Moment hierarchy for the mixed-spin (1, 1/2) Heisenberg model on the two-sublattice tungsten carbide net

Spins 1 (A sites) and 1/2 (B sites) sit on the infinite tungsten carbide net (trigonal-prismatic sites). Its 3D cell has two sites (A, B), and B(−1,0,0) is B shifted by (−1,0,0) cells. Each cell's six bonds are equivalent, with J = 1: A–B, A–B(−1,0,0), A–B(0,1,0), A–B(0,0,1), A–B(−1,0,1), A–B(0,1,1).
H = Σ J Sᵢ·Sⱼ counts each bond once, with ħ = 1. Bound the ground-state energy per site, e.

Bounds and proved ranges are rounded outwards (lower ends down, upper ends up), and a tiny safety margin can shift even round values. Gaps and percentages come from the printed numbers.

Let c be the mean of ⟨S·S⟩ over the bonds. Then e = 3c. Squares give a first bound. Their four-spin terms cancel by S×S = iS, and an unbonded pair is given its extreme S·S.
Let S be B's spin, and L the sum over A, A(1,0,0), A(0,−1,0), A(0,0,−1), A(1,0,−1), A(0,−1,−1). For U = −7S − 0.5 L + iS×L and V = 3.5 + S·L,
  0 ≤ U†·U + V² = 49 + 26S·L + L².
On average S·L = 6c and L² ≤ 42, so 156c ≥ −91.
Multiplying by 1/52 gives e ≥ −1.7500.

Any state bounds e from above. These repeat a unit along the given cell vectors, perhaps with commuting or disjoint gates on top, so that interval arithmetic can evaluate them on the infinite lattice.
optimized unit | repeated by | e ≤
two unentangled spins | (1,0,0) (0,1,0) (0,0,1) | −1.5 + 10⁻⁶
two spins with 6 commuting gates exp(−iθSᶻSᶻ), one a bond, in local axes | (1,0,0) (0,1,0) (0,0,1) | −1.6756
one 12-site cluster | (2,0,−1) (1,2,0) (1,0,1) | −1.5945
one 12-site cluster joined by one 4-site, two 3-site and one 2-site gate | (2,0,−1) (1,2,0) (1,0,1) | −1.6393

The matrix ⟨P†Q⟩ over any list of operators is positive semidefinite in every state. A ground state averaged over symmetries keeps its energy, so entries can be equated under translations and 12 point operations, and many vanish or coincide by spin symmetries and time reversal. Optimizing over the remaining entries, or moments, is a semidefinite program, whose dual certificate is verified in interval arithmetic. Lists are centred on A and B, with 1 included, and reach is the sum of an operator's sites' distances from the centre, in bonds. For example, with A, B, B(−1,0,0) as sites 0 to 2, the matrix's real part, summed over components, includes
P \ Q | S₀ | S₁ | S₂ | iS₀×S₁ | iS₀×S₂
S₀ | 2 | c | c | −c | −c
S₁ | c | 3/4 | ⟨S₁·S₂⟩ | c | 0
S₂ | c | ⟨S₁·S₂⟩ | 3/4 | 0 | c
iS₀×S₁ | −c | c | 0 | 1 − (1/2)c | 2⟨S₁·S₂⟩ − Re⟨(S₀·S₁)(S₀·S₂)⟩
iS₀×S₂ | −c | 0 | c | 2⟨S₁·S₂⟩ − Re⟨(S₀·S₁)(S₀·S₂)⟩ | 1 − (1/2)c

rung | operators added (how many at each centre) | moments | e ≥ | relative gap to −1.6756 | seconds
1 | Sᵢ to reach 1 (7+7) | 7 | −3.6743 | 119% | <0.1
2 | Sᵢ to reach 3 (69+69) | 64 | −3.6743 | 119% | <0.1
3 | Sᵢ·Sⱼ on bonds to reach 5 (126+126) | 278 | −2.2501 | 34% | 0.5
4 | Sᵢ×Sⱼ on bonds to reach 3 (36+36) | 382 | −1.7984 | 7.3% | 0.6
5 | rank-2 SᵢSⱼ on bonds to reach 3 (36+36) | 382 | −1.7984 | 7.3% | 0.8
6 | products of spins two steps apart to reach 2 (105+105) | 1081 | −1.7109 | 2.1% | 2
7 | three-spin products to reach 2 (60+60) | 1226 | −1.7099 | 2.0% | 3
8 | Sᵢ to reach 4 (143+143); Sᵢ×Sⱼ on bonds to reach 5 (126+126); rank-2 SᵢSⱼ on bonds to reach 5 (126+126); three-spin products to reach 4 (228+228) | 4491 | −1.7048 | 1.7% | 56
Rank 2 is the symmetric traceless part of the tensor product, and pairs two steps apart get all three products. Three-spin products live on connected triples, as Sᵢ(Sⱼ·Sₖ) and Sᵢ·(Sⱼ×Sₖ). The levels of a six-arm star require 6c ≥ −3.5, but rungs 1, 2, 3, 4 and 5 have −7.349, −7.349, −4.500, −3.597 and −3.597. Rung 6 has −3.422.

Starting from rung 7's −1.7099, each group of operators is either dropped or extended by one shell, and the extensions' gains were used to choose rung 8:
operators | e ≥ if dropped | next reach (how many) | moments | e ≥ if extended
Sᵢ | −1.7446 | 4 (143+143) | 1884 | −1.7087
Sᵢ·Sⱼ on bonds | −1.7153 | 7 (288+288) | 1966 | −1.7099
Sᵢ×Sⱼ on bonds | −1.7330 | 5 (126+126) | 2042 | −1.7080
rank-2 SᵢSⱼ on bonds | −1.7100 | 5 (126+126) | 2042 | −1.7099
products of spins two steps apart | −1.7343 | not run | – | –
three-spin products | −1.7109 | 3 (180+180) | 1915 | −1.7071
Dropping Sᵢ costs most, 0.0347 or 101% of that rung's gap. Of the extensions that were run, that of three-spin products gains most, 0.0028 or 8.2% of that rung's gap. Adding Sᵢ·Sⱼ on bonds gained 1.4242 at first, but only 0.0054 of that is lost by dropping them now.

Rung 8 raises the −1.7500 worked out above to −1.7048, with a separate certificate that isn't printed. So −1.7048 ≤ e ≤ −1.6756, which is 0.1756 to 0.2048 below the unentangled state's −1.5. Quantum Monte Carlo on 1024 sites at temperature 1/20 gives an uncertified −1.6930 ± 0.0003, 40% of the way from the lower bound to the upper. Minimizing and maximizing a mean under rung 7 and e ≤ −1.6756 bounds it too.
symmetry-averaged mean | rung 8, uncertified | proved range
S·S on A–A(1,0,0) (2 steps) | 0.945 | 0.849 to 0.994
S·S on A–A(0,0,1) (2 steps) | 0.959 | ≥ 0.827
S·S on A–B(1,1,0) (3 steps) | −0.442 | −0.525 to −0.333
S·S on A–B(1,0,0) (3 steps) | −0.439 | −0.525 to −0.324
S·S on A–A(1,−1,0) (4 steps) | 0.936 | ≥ 0.635